Bounds on the magnetization curve of the spin-1/2 Heisenberg antiferromagnet on the ruby lattice, J = (1, 1/4)

Spins 1/2 sit on the infinite ruby lattice (3.4.6.4). Its 2D cell has six sites (A1 to A6), and A4(0,1) is A4 shifted by (0,1) cells. Each cell's twelve bonds form two symmetry classes:
class 1, J₁ = 1: A1–A3, A1–A6, A2–A4, A2–A5, A3–A6, A4–A5 (making triangles)
class 2, J₂ = 1/4: A1–A2, A1–A4(0,1), A2–A3(−1,0), A3–A5(0,1), A4–A6(−1,0), A5–A6 (making hexagons)
H = Σ J Sᵢ·Sⱼ − h Σ Sᶻᵢ counts each bond once, with ħ = 1. Bound the ground-state energy per site e at every h ≥ 0, and the field h* at which all spins become polarized.

Decimal bounds and ranges are rounded outwards (lower ends down, upper ends up). Gaps and the trial energy's size come from the rounded bounds.

Let c₁, c₂ be the mean of ⟨S·S⟩ over each class, and m that of ⟨Sᶻ⟩. Then e = c₁ + (1/4)c₂ − hm. A piece with total spin T has Tᶻ ≤ T, so any rising line under its levels, plotted against T, is an operator inequality in Tᶻ. Averaged over the piece's symmetry copies, it holds for these means in any state. S₁, S₂, … are a piece's spins as listed, and a sum of spins shares its letter with its quantum number.

The bond A1–A3 has levels −3/4, 1/4 at T = 0, 1, so c₁ ≥ max[−3/4, 2m − 3/4].
The bond A1–A2 likewise gives c₂ ≥ max[−3/4, 2m − 3/4].
(a) On the triangle {A1, A3, A6}, T = S₁+S₂+S₃ gives S₁·S₂ + S₁·S₃ + S₂·S₃ = (1/2)T(T+1) − 9/8. Its lowest level for each T is −3/4, 3/4 at T = 1/2, 3/2, and Tᶻ averages to 3m. So
  3c₁ ≥ max[−3/4, (9/2)m − 3/2].
(b) On the 5-site piece {A1, A2, A4(0,1), A3, A6}, K = S₄+S₅, L = S₂+S₃+K and T = S₁+L give 2S₁·L + S₄·S₅ = T(T+1) − L(L+1) + (1/2)K(K+1) − 3/2. Its lowest level for each T is −11/4, −11/4, 9/4 at T = 1/2, 3/2, 5/2, and Tᶻ averages to 5m. So
  5c₁ + 4c₂ ≥ max[−11/4, 25m − 41/4].

Minimizing e under these, with c₁ ≤ 1/4, c₂ ≤ 1/4 and |m| ≤ 1/2, gives a broken line:
h | optimal c₁, c₂ | optimal m | e ≥
0 to 33/32 | −1/4, −3/8 | 1/6 | −11/32 − (1/6)h
33/32 to 2 | −29/124, −49/124 | 11/62 | −165/496 − (11/62)h
above 2 | 1/4, 1/4 | 1/2 | 5/16 − (1/2)h
As e is concave in h, and its slope is at least −1/2, only the corners need proof, each by a positive combination of the inequalities:
  h = 0: e = (11/16)c₁ + (1/16)(5c₁ + 4c₂) ≥ −11/64 − 11/64 = −11/32
  h = 33/32: e = (11/32)(2c₁ − 3m) + (1/16)(5c₁ + 4c₂) ≥ −11/32 − 11/64 = −33/64
  h = 2: e = (1/4)(c₂ − 2m) + (1/2)(2c₁ − 3m) ≥ −3/16 − 1/2 = −11/16

Trial states give upper bounds. In the cone state the spins have azimuth 0° at A1, 180° at A2, 120° at A3, 300° at A4, 60° at A5, 240° at A6, advancing by 120° and 240° per cell along the axes, and one polar angle θ. So e ≤ −(3/16) sin²θ + (5/16) cos²θ − (1/2)h cos θ, which is least at cos θ = (1/2)h, up to 1.
State 1 has each class-1 triangle at its lowest level with T = Tᶻ = 1/2, shared equally by its sites: c₁ = −1/4, c₂ = 1/36 and m = 1/6, so e ≤ −35/144 − (1/6)h.
State 2 has all spins up: c₁ = 1/4, c₂ = 1/4 and m = 1/2, so e ≤ 5/16 − (1/2)h.

The pieces are added one at a time below. Gaps are relative to 0.243, the size of the trial energy at h = 0. The last column is what the inequalities allow once e is at most the trial energy, before that is rounded.
h | e ≥ from bonds | with (a) | with (b) | e ≤ | gap | m over its saturated value
0 | −0.938 | −0.438 | −0.344 | −0.243 (state 1) | 42% | ≤ 0.45
0.5 | −0.938 | −0.438 | −0.428 | −0.326 (state 1) | 42% | ≤ 0.49
1 | −0.938 | −0.521 | −0.511 | −0.409 (state 1) | 42% | 0.13 to 0.56
1.5 | −0.938 | −0.605 | −0.599 | −0.493 (state 1) | 44% | 0.19 to 0.78

Above h = 2 the lower bound equals the polarized state's energy, so h* ≤ 2. The cone is lower than that state up to h = 2. So h* = 2 exactly.